Testing ten moments of five fermion modes

The c are fermion operators, and n = c†c. Does any state have these means?
  (a) ⟨n₁n₅⟩ = 0.28, ⟨n₂n₃⟩ = 0.1, ⟨n₃n₅⟩ = 0.08, ⟨n₄n₅⟩ = 0.08, ⟨n₃c†₂c₅⟩ = 0, ⟨n₅c†₁c₃⟩ = 0, ⟨n₅c†₁c₄⟩ = −0.1, ⟨n₅c†₃c₄⟩ = 0, ⟨c†₁c†₅c₃c₂⟩ = 0.1, ⟨c†₂c†₃c₅c₄⟩ = 0.08
  (b) ⟨n₁n₅⟩ = 0.18, ⟨n₂n₃⟩ = 0.08, ⟨n₃n₅⟩ = 0.08, ⟨n₄n₅⟩ = 0.08, ⟨n₃c†₂c₅⟩ = 0.08, ⟨n₅c†₁c₃⟩ = 0.12, ⟨n₅c†₁c₄⟩ = −0.12, ⟨n₅c†₃c₄⟩ = −0.08, ⟨c†₁c†₅c₃c₂⟩ = −0.12, ⟨c†₂c†₃c₅c₄⟩ = 0.08
  (c) ⟨n₁n₅⟩ = 0.32, ⟨n₂n₃⟩ = 0.2, ⟨n₃n₅⟩ = 0.02, ⟨n₄n₅⟩ = 0.18, ⟨n₃c†₂c₅⟩ = 0, ⟨n₅c†₁c₃⟩ = 0.08, ⟨n₅c†₁c₄⟩ = 0.24, ⟨n₅c†₃c₄⟩ = −0.04, ⟨c†₁c†₅c₃c₂⟩ = 0, ⟨c†₂c†₃c₅c₄⟩ = 0
  (d) ⟨n₁n₅⟩ = 0.24, ⟨n₂n₃⟩ = 0.36, ⟨n₃n₅⟩ = 0.48, ⟨n₄n₅⟩ = 0.36, ⟨n₃c†₂c₅⟩ = −0.08, ⟨n₅c†₁c₃⟩ = −0.1, ⟨n₅c†₁c₄⟩ = 0.24, ⟨n₅c†₃c₄⟩ = 0.24, ⟨c†₁c†₅c₃c₂⟩ = −0.08, ⟨c†₂c†₃c₅c₄⟩ = −0.04

(a) For A = x₁·c₅c₁ + x₂·c₃c₂ + x₃·c₅c₃ + x₄·c₅c₄ with real x, every state has ⟨A†A⟩ = xᵀMx ≥ 0 (the D condition). Here Mᵢⱼ is the real part of ⟨Oᵢ†Oⱼ⟩, for the operators O in A. The given means are real, so the adjoint of each operator has the same mean:
  M₁₁ = ⟨n₁n₅⟩; M₁₂ = ⟨c†₁c†₅c₃c₂⟩; M₁₃ = ⟨n₅c†₁c₃⟩; M₁₄ = ⟨n₅c†₁c₄⟩
  M₂₂ = ⟨n₂n₃⟩; M₂₃ = −⟨n₃c†₂c₅⟩; M₂₄ = ⟨c†₂c†₃c₅c₄⟩
  M₃₃ = ⟨n₃n₅⟩; M₃₄ = ⟨n₅c†₃c₄⟩
  M₄₄ = ⟨n₄n₅⟩
With the given numbers, M = [[0.28, 0.1, 0, −0.1], [0.1, 0.1, 0, 0.08], [0, 0, 0.08, 0], [−0.1, 0.08, 0, 0.08]]. No principal 2 × 2 minor is negative. Completing squares,
  50xᵀMx = 4x₃² + (1/4)(−5x₁ + 4x₂ + 4x₄)² + (10x₁ + x₂)² − (369/4)x₁².

The squared forms are independent, so a negative coefficient makes xᵀMx negative for some x, and no state has these means. For example, A = c₅c₁ − c₃c₂ + c₅c₄ demands ⟨n₁n₅⟩ + ⟨n₂n₃⟩ + ⟨n₄n₅⟩ + 2⟨n₅c†₁c₄⟩ − 2⟨c†₁c†₅c₃c₂⟩ − 2⟨c†₂c†₃c₅c₄⟩ ≥ 0, but 0.28 + 0.1 + 0.08 + 2·(−0.1) − 2·0.1 − 2·0.08 = −0.1.

(b) With the given numbers, M = [[0.18, −0.12, 0.12, −0.12], [−0.12, 0.08, −0.08, 0.08], [0.12, −0.08, 0.08, −0.08], [−0.12, 0.08, −0.08, 0.08]]. Completing squares,
  50xᵀMx = (−3x₁ + 2x₂ − 2x₃ + 2x₄)².

No square has a negative coefficient, which proves nothing by itself. But the means are those of 2|10100⟩ + 4|10010⟩ + 3|10001⟩ − 2|01100⟩ − 2|01010⟩ − 2|01001⟩ − |00110⟩ + 2|00101⟩ − 2|00011⟩ (created in the order of the modes), of squared norm 50.

(c) With the given numbers, M = [[0.32, 0, 0.08, 0.24], [0, 0.2, 0, 0], [0.08, 0, 0.02, −0.04], [0.24, 0, −0.04, 0.18]]. Completing squares,
  50xᵀMx = 10x₂² + (4x₁ + x₃ − 2x₄)² + 5(4x₁ + x₄)² − 80x₁².

No state has these means: A = c₅c₁ − c₅c₃ − c₅c₄ demands ⟨n₁n₅⟩ + ⟨n₃n₅⟩ + ⟨n₄n₅⟩ − 2⟨n₅c†₁c₃⟩ − 2⟨n₅c†₁c₄⟩ + 2⟨n₅c†₃c₄⟩ ≥ 0, but 0.32 + 0.02 + 0.18 − 2·0.08 − 2·0.24 + 2·(−0.04) = −0.2.

(d) With the given numbers, M = [[0.24, −0.08, −0.1, 0.24], [−0.08, 0.36, 0.08, −0.04], [−0.1, 0.08, 0.48, 0.24], [0.24, −0.04, 0.24, 0.36]]. Completing squares,
  50xᵀMx = (2/9)(−2x₁ + 9x₂ + 2x₃ − x₄)² + (2/45)(13x₁ + 14x₃ + 20x₄)² + (1/90)(18x₁ − 61x₃)² − (485/18)x₃².

No state has these means: A = c₅c₁ + c₅c₃ − c₅c₄ demands ⟨n₁n₅⟩ + ⟨n₃n₅⟩ + ⟨n₄n₅⟩ + 2⟨n₅c†₁c₃⟩ − 2⟨n₅c†₁c₄⟩ − 2⟨n₅c†₃c₄⟩ ≥ 0, but 0.24 + 0.48 + 0.36 + 2·(−0.1) − 2·0.24 − 2·0.24 = −0.08.